Error bounds on the C5–C6 spin correlation in thiophenolate

Thiophenolate, C₆H₅S⁻, is the planar ring C(S)–CH–CH–CH–CH–CH, numbered 1 to 6 in that order, with S7 on C1. The ring atoms lie on a circle in the yz plane, with z pointing from its centre to C1 and numbers increasing from +z towards +y, and outside bonds are radial. Its bonds, and their symmetric copies, are C1–C2 = 1.43, C2–C3 = 1.39, C3–C4 = 1.40, C1–S7 = 1.74 and C–H = 1.09 Å. Ĥ is the Coulomb Hamiltonian of 8 π electrons (50 more are frozen) in 7 orbitals: π₁² π₂² π₃² π₄² of Hartree–Fock (RHF) in cc-pVDZ, and the 3 virtual π combinations closest to the STO-3G space. Its rounded integrals define a finite-basis problem, not the continuum one. Energies are in mEh, with totals counted from E(RHF) = −627.683 Eh. The Fock levels are π₁ −343, π₂ −203 (28% on C1), π₃ −184 (26% each on C3 and C5), π₄ −71 (63% on S7), π₅ 402 (26% each on C2 and C6), π₆ 406 (36% on C1) and π₇ 623 (20% on C1). Percentages are uncertified weights of orbitals on atoms and, below, of vectors in excitations i → a of the RHF determinant (only the largest are listed).

ψ is the lowest of 260 ¹A₁ states (in C₂v), and A is the C5–C6 spin correlation, the scalar product of the π spins on the two atoms, averaged over its C₂v images. Operators are projected on these states. Atomic orbitals are the valence STO-3G functions, projected on the active orbitals and Löwdin-orthogonalized. Enclose ⟨A⟩ in ψ from the means E, a and standard deviations σ, Δ of Ĥ, A in trial states φ: the normalized Møller–Plesset wavefunctions through a given order. A sharp floor under the second level may be used. Bounds are rounded outwards. Widths are taken from the printed bounds; other table entries, intermediate steps and diagnostics use unrounded values.

As an exception, ratios quoted in the text come from the printed numbers. Bounds on sin θ and the margin after ± are rounded up, and the worst-case cos θ down.

On the ¹A₁ states, verified factorizations give A₋ = −0.75 ≤ A ≤ A₊ = 0.25. The determinant's Δ² = 0.235² is 27% π₁ π₃ → π₅ π₇, 16% π₃² → π₅² and 11% π₁ → π₆, and its σ² = 221² is 13% π₁ π₃ → π₅ π₇, 13% π₃² → π₅² and 11% π₂ π₃ → π₅ π₆. The second ¹A₁ level (84% π₄ → π₆), rounded down, is β = 221. A verified Cholesky factorization of Ĥ − β plus a rank-one term proves that only ψ lies below it (this step needs the whole matrix, and is not timed below).

Write ψ = φ cos θ + χ sin θ, with χ ⊥ φ. Any admixture of levels above β adds to the spread of φ's energy, so (Temple, Eckart) tan θ ≤ σ/(β − E), which for order 1 is 93.41/(221 + 49.1): at worst, sin θ = 0.3269 and cos θ = 0.9450. If B ⪰ 0 has mean b in φ, Cauchy–Schwarz gives ⟨B⟩ ≥ ⟨ψ|B|φ⟩²/b ≥ (b cos θ − Δ sin θ)²/b for a positive bracket (Weinhold). Here a = −0.219 and Δ = 0.2469. For B = A + 0.75 the bracket is 0.531×0.9450 − 0.2469×0.3269 = 0.421, so ⟨A⟩ ≥ −0.75 + 0.421²/0.531 ≈ −0.42. For B = 0.25 − A the bracket is 0.469×0.9450 − 0.2469×0.3269 = 0.362, so ⟨A⟩ ≤ 0.25 − 0.362²/0.469 ≈ −0.03. Without Δ, the bound a ± (A₊ − A₋) sin θ = −0.219 ± 0.327 is 1.7 times as wide.

The same steps for each trial state, with the milliseconds taken to find it, give:
φ | dimension | ms | E | σ | a | Δ | sin θ ≤ | lower | upper
RHF | 1 | <0.1 | 0.0 | 221 | −0.182 | 0.235 | 0.708 | −0.66 | 0.21
order 1 | 51 | 0.1 | −49.1 | 93.4 | −0.219 | 0.247 | 0.327 | −0.42 | −0.03
order 2 | 222 | 0.2 | −58.1 | 49.9 | −0.238 | 0.252 | 0.176 | −0.34 | −0.13
order 3 | 260 | 0.2 | −60.7 | 27.9 | −0.247 | 0.254 | 0.0988 | −0.31 | −0.19
order 4 | 260 | 0.3 | −61.4 | 15.6 | −0.252 | 0.255 | 0.0553 | −0.281 | −0.222
order 6 | 260 | 0.4 | −61.7 | 4.73 | −0.255 | 0.256 | 0.0168 | −0.264 | −0.246
order 8 | 260 | 0.5 | −61.8 | 1.32 | −0.2558 | 0.257 | 0.00468 | −0.2583 | −0.2533

The RHF value, −0.18238, is first excluded by order 3, and order 8 proves that correlation in this space lowers ⟨A⟩ by 0.0709 to 0.0760. ⟨A⟩ is negative, as order 1 is the first to prove. Since separable states of two orbitals cannot go below −1/4, these two are entangled. The width at order 8 is 6.8% of 0.0736, the distance from RHF's −0.1824 to the uncertified true −0.2560.

Diagonalization (uncertified) gives E₀ = −61.76 and ⟨A⟩ = −0.25595, and locates the slack. For some of the trial states, the table compares the bound on sin θ that an exact E₀ would allow with the true value, and then shows what the error χ is made of and how much it changes ⟨A⟩:
φ | E − E₀ | Eckart's √((E − E₀)/(β − E₀)) | true sin θ | χ | unsigned cosine of χ and (A − a)φ | linear term, sin 2θ ⟨χ, Aφ⟩ | ⟨A⟩ − a
order 1 | 13 | 0.22 | 0.14 | 83% doubles | 0.50 | −0.035 | −0.037
order 2 | 3.6 | 0.12 | 0.078 | 74% doubles | 0.45 | −0.018 | −0.018
order 3 | 1.1 | 0.063 | 0.043 | 67% doubles | 0.41 | −0.0089 | −0.0091
order 4 | 0.33 | 0.035 | 0.024 | 60% doubles | 0.36 | −0.0044 | −0.0044
order 6 | 0.027 | 0.0098 | 0.0068 | 47% doubles | 0.27 | −0.00093 | −0.00094

At order 2, the bound on sin θ is 2.3 times the truth: it allows for an error only 283 above E₀, while the root-mean-square excitation is 639.

With order 8's sin θ ≤ 0.00468, the same quantity at some other places (* averaged over equivalent places) is bounded too:
place | range | RHF | a | Δ | lower | upper
C1–C2* | [−0.5, 0.25] | −0.133 | −0.1915 | 0.238 | −0.1938 | −0.1892
C3–C4* | [−0.5, 0.25] | −0.1552 | −0.2227 | 0.236 | −0.2250 | −0.2205
C1–S7 | [−0.75, 0.25] | −0.0674 | −0.0678 | 0.217 | −0.0699 | −0.0657
C1–C3* | [−0.5, 0.25] | −0.0005 | 0.0367 | 0.167 | 0.0350 | 0.0383
C1–C4 | [−0.75, 0.25] | −0.035 | −0.0729 | 0.319 | −0.0759 | −0.0698
C2–C4* | [−0.5, 0.25] | −0.0041 | 0.0389 | 0.166 | 0.0373 | 0.0405
C2–C5* | [−0.75, 0.25] | −0.0342 | −0.0704 | 0.234 | −0.0726 | −0.0681

This proves the order C5–C6 < C3–C4 < C1–C2 < {C1–C4, C2–C5, C1–S7} < {C1–C3, C2–C4}.